Moment bounds for a ligand-bridged pair of spin-1 ions, with a hole

The cluster has five orbitals and five electrons, with model parameters in eV:
- ions A and B: orbitals d₁ and d₂ at ε = −3.8; U = 4, J = 0.6
- ligand L: orbital p at ε = −4; U = 4
Each atom has Σ εᵢnᵢ + U Σ nᵢ↑nᵢ↓, plus Kanamori's (U − 5J/2)nᵢnⱼ − 2J Sᵢ·Sⱼ + J(c†ᵢ↑c†ᵢ↓cⱼ↓cⱼ↑ + h.c.) for each pair of its orbitals. The hopping −t Σσ (c†ᵢσ cⱼσ + h.c.) has t = 1 for A(d₁)–L(p) and B(d₁)–L(p).

E(S) is this finite model's lowest energy with total spin S, measured from −14.8 eV, the rounded minimum without hopping. Do high-degree operators on single atoms or bilinears between atoms give the better lower bound?

Bounds are rounded outwards (lower ones down, upper ones up, after a tiny safety margin that can shift even round values). Gaps and percentages come from the printed numbers, and those marked ≤ are rounded up.

Writing n(s) for n electrons with spin s, the interacting atoms have these lowest energies at and near their fillings:
- A and B: 1(1/2) at −3.8; 2(0) at −4.2; 2(1) at −5.4; 3(1/2) at −2.4
- L: 0(0) at 0; 1(1/2) at −4; 2(0) at −4

Without hopping, a lowest state has 2(1) on A, 1(1/2) on L and 2(1) on B, at −5.4 − 4 − 5.4. With it, numerical eigenvectors give E(1/2) ≤ −1.20512, E(3/2) ≤ −1.36743 and E(5/2) ≤ 0.0001. For certified lower bounds we minimize ⟨H⟩ over symmetric moments that make ⟨X†Y⟩ positive semidefinite for X and Y in one list for the whole cluster, in a state annihilated by Σnᵢ − 5, by the total Sᶻ − S and S⁺, and by operators that lead to an impossible sector. The list always has 1, c, c† and the bilinears within each atom.

One route adds the bilinears between atoms, which gives the D, Q and G conditions. The other makes each interacting atom's density matrix positive, and adds the spin-½ parts of its cubic operators c†cc and quintic ones c†c†ccc, with adjoints, in which just one orbital, a hopping one, appears an odd number of times. For example, with A's orbitals numbered in order, the commutator of c₁↑ with that atom's energy is −3.8c₁↑ + 4n₁↓c₁↑ + 2.2n₂↑c₁↑ + 2.8n₂↓c₁↑ − 0.6S⁻₂c₁↓ + 0.6c†₁↓c₂↓c₂↑. Spin dressing adds Sᶻc↑ + S⁻c↓, with an ion's spin and another atom's hopping electron.

constraints | moments for each S | seconds | E(1/2) ≥ | E(3/2) ≥ | gap/|E(3/2)|
atomic density matrices | 52, 52 | 0.2 | −2.829 | −2.596 | 90%
those + cubic | 98, 98 | 0.3 | −1.582 | −1.4022 | 2.5%
those + cubic + quintic | 174, 174 | 0.4 | −1.572 | −1.4003 | 2.4%
DQG | 91, 91 | 0.2 | −1.3046 | −1.36744 | ≤0.01%
DQG + atomic density matrices | 96, 96 | 0.3 | −1.3026 | −1.36744 | ≤0.01%
both routes | 200, 200 | 0.5 | −1.2724 | −1.36744 | ≤0.01%
both + spin dressing | 248, 248 | 0.7 | −1.2556 | −1.36744 | ≤0.01%

For the quartet, which hopping takes down to −1.37 eV, DQG ends within 0.01 meV, while the atomic route leaves 32.87 meV. The trial states put the doublet 162.31 meV above the quartet, and the table proves at least 111.83 meV. These are some uncertified optimal moments for S = 3/2, each rounded on its own, where a hop is Σσ (c†c + h.c.).

mean of | first row | with cubic | DQG | last row | trial state, symmetrized
electrons in A(d₁) | 1.000 | 0.880 | 0.884 | 0.884 | 0.884
electrons in A(d₂) | 1.000 | 1.000 | 1.000 | 1.000 | 1.000
electrons in L(p) | 1.000 | 1.239 | 1.232 | 1.232 | 1.232
spin squared on A | 1.852 | 1.754 | 1.759 | 1.759 | 1.759
hop A(d₁)–L(p) | 1.387 | 1.068 | 1.066 | 1.066 | 1.066
spin product of A and B | 0.484 | 0.716 | 0.804 | 0.804 | 0.804

Scaling every hopping changes the comparison as follows.

S | factor | E(S) ≤ | with cubic | gap | DQG | gap
1/2 | 0.25 | −0.0939 | −0.1458 | 55% | −0.1187 | 26%
1/2 | 0.5 | −0.3546 | −0.523 | 47% | −0.4180 | 18%
1/2 | 2 | −3.4925 | −4.048 | 16% | −3.5807 | 2.5%
1/2 | 4 | −8.7460 | −9.390 | 7.4% | −8.8013 | 0.63%
3/2 | 0.25 | −0.11611 | −0.1196 | 3.0% | −0.11612 | ≤0.01%
3/2 | 0.5 | −0.42648 | −0.4429 | 3.9% | −0.42649 | ≤0.01%
3/2 | 2 | −3.73407 | −3.7636 | 0.79% | −3.73408 | ≤0.01%
3/2 | 4 | −9.02490 | −9.0441 | 0.21% | −9.02491 | ≤0.01%